Pairing of 79 active spin-½ atoms in shells of a 2:1 prolate trap: quasi-spin bounds

Above four frozen levels, the model keeps five levels at ε = 0, 1, 2, 3, 4 (in model units), with room for 6, 6, 10, 10, 15 time-reversed pairs. Of the 79 spin-½ atoms, one in level 1 stays unpaired (seniority 1), and its fixed energy 0 is left out. With p_j pairs in level j, and S₊ = Σ S_j₊ creating a pair in any state,
H = 2 p₂ + 4 p₃ + 6 p₄ + 8 p₅ − G S₊S₋, G = 0.25.
Bound the lowest energy E in this sector.

Bounds are rounded outwards (lower ones down, upper ones up), and the terms that go into them to the safe side. Gaps come from the printed numbers, unless stated otherwise.

Blocking leaves Ω = 5, 6, 10, 10, 15 places for 39 pairs. The levels are quasi-spins 5/2, 3, 5, 5, 15/2, with S_j₊S_j₋ = p_j(Ω_j − p_j + 1). The Fermi sea p = (5, 6, 10, 10, 8) gives E ≤ 176 − 0.25·(5·1 + 6·1 + 10·1 + 10·1 + 8·8) = 152.25. The total quasi-spin is ≤ 23, so its Casimir gives S₊S₋ ≤ 39·8 = 312 and E ≥ 176 − 0.25·312 = 98. The state φ that attains 312 fills each level to 39/46, and has energy (39/46)·232 − 78 ≤ 118.7.

Hole pairs as bosons. The full levels have Σ 2ε_jΩ_j = 232, and S₊S₋ = S₋S₊ + 32. Since Ω_j − p_j ≥ S_j₋S_j₊/Ω_j, Cauchy–Schwarz shows that each of the 7 missing pairs takes away at most z, for any z > 8 with G Σ Ω_j/(z − 2ε_j) ≤ 1. At z = 17.11 that sum is 0.25·(5/17.11 + 6/15.11 + 10/13.11 + 10/11.11 + 15/9.11) < 1, so E ≥ 232 − 8 − 7·17.11 ≥ 104.2.

Schur complement. The state φ draws 39 of 46 places without replacement, so its energy variance is (39·7/45)·[1504/46 − (232/46)²] ≤ 44.04. Orthogonal to φ the quasi-spin is ≤ 22, so S₊S₋ ≤ 38·7 and H ≥ 176 − 0.25·266 = 109.5. With φ's energy rounded down, the lower root of (118.69 − E)(109.5 − E) = 44.04 gives E ≥ 106.0.

Two-level pieces. Write H as a sum of four pieces, each with one step of the spectrum and a share of G, so that E is at least the sum of their minima. With q pairs above level k, a piece is tridiagonal in q, for two quasi-spins that Perron–Frobenius makes maximal.
k | piece | quasi-spins | q | lowest ≥
1 | 2 q − 0.0225 S₊S₋ | 5/2, 41/2 | 34 to 39 | 61.53
2 | 2 q − 0.055 S₊S₋ | 11/2, 35/2 | 28 to 35 | 40.91
3 | 2 q − 0.0825 S₊S₋ | 21/2, 25/2 | 18 to 25 | 15.16
4 | 2 q − 0.09 S₊S₋ | 31/2, 15/2 | 8 to 15 | −4.07
Piece 1 has diagonal (61.7675, 64.3075, 66.9375, 69.6575, 72.4675, 75.3675) and off-diagonal −0.0225·(35, √1728, √1665, √1216, √585). Shifted by −61.53, its pivots are 0.238, 0.166, 0.148, 2.42, 10.7, 14 > 0.
Piece 2 has diagonal (43.075, 45.735, 48.615, 51.715, 55.035, 58.575, 62.335, 66.315) and off-diagonal −0.055·(√2233, 60, √4185, 64, √3465, √2448, 35). Shifted by −40.91, its pivots are 2.17, 1.70, 1.32, 1.20, 3.79, 14.9, 20.9, 25 > 0.
Piece 3 has diagonal (22.3875, 23.7275, 25.3975, 27.3975, 29.7275, 32.3875, 35.3775, 38.6975) and off-diagonal −0.0825·(√2793, √4800, √5985, √6336, √5865, √4608, √2625). Shifted by −15.16, its pivots are 7.23, 5.94, 4.73, 3.63, 2.70, 2.45, 7.44, 21 > 0.
Summing all four, E ≥ 113.53.

Barta. No off-diagonal element of H is positive, so E is at least the least local energy Hψ/ψ of any ψ > 0. With the amplitude Π x_j^p_j on each placement of the 39 pairs, Hψ/ψ = Σ 2ε_j p_j − G[39 + (Σ p_j/x_j)(Σ (Ω_j − p_j) x_j)]. For x = 1, 0.883, 0.766, 0.649, 0.532, the five lowest of the 324 fillings p and the highest are
(5, 6, 3, 10, 15): 204 − 0.25·(39 + 59.3153·5.362) ≥ 114.737
(4, 0, 10, 10, 15): 220 − 0.25·(39 + 60.6587·6.298) ≥ 114.742
(0, 4, 10, 10, 15): 228 − 0.25·(39 + 61.1887·6.766) ≥ 114.749
(5, 6, 10, 3, 15): 190 − 0.25·(39 + 57.6679·4.543) ≥ 114.753
(5, 0, 9, 10, 15): 216 − 0.25·(39 + 60.3532·6.064) ≥ 114.754
(2, 6, 10, 10, 11): 200 − 0.25·(39 + 57.9349·5.128) ≥ 115.977
So E ≥ 114.737.

The projected BCS state (S₁₊ + 0.88 S₂₊ + 0.75 S₃₊ + 0.63 S₄₊ + 0.52 S₅₊)³⁹|blocked⟩/39! has a squared norm of about 4.77×10⁻⁶, the t³⁹ coefficient of (1 + t)⁵ (1 + 0.7744 t)⁶ (1 + 0.5625 t)¹⁰ (1 + 0.3969 t)¹⁰ (1 + 0.2704 t)¹⁵. It has ⟨p⟩ ≈ 4.65, 5.47, 8.81, 8.39, 11.7 and, from unrounded values, Σ 2ε_j⟨p_j⟩ ≤ 189.9403 and ⟨S₊S₋⟩ ≥ 299.001, so E ≤ 189.9403 − 0.25·299.001 ≤ 115.191. Barta's least and greatest local energies Hψ/ψ for a converged ψ > 0 (324 components, 30 ms) give 115.188 ≤ E ≤ 115.189, with ⟨p⟩ ≈ 4.65, 5.46, 8.81, 8.40, 11.7. That upper bound is a gain of 37.061 on the sea, of which this projected state misses 0.0054%.

The column G = 0.25 gives the gap from each lower bound above to 115.189, as a share of that gain. The other two use their own gains, and retuned, unrounded bounds.
method | G = 0.0625 | G = 0.25 | G = 1 | time
Casimir | 306% | 46% | 10% | <1 ms
bosons | 97% | 30% | 8.7% | 0.1 s
Schur | 286% | 25% | 0.35% | <1 ms
two-level pieces | 45% | 4.5% | 0.27% | 70 ms
Barta | 18% | 1.2% | 0.068% | 50 ms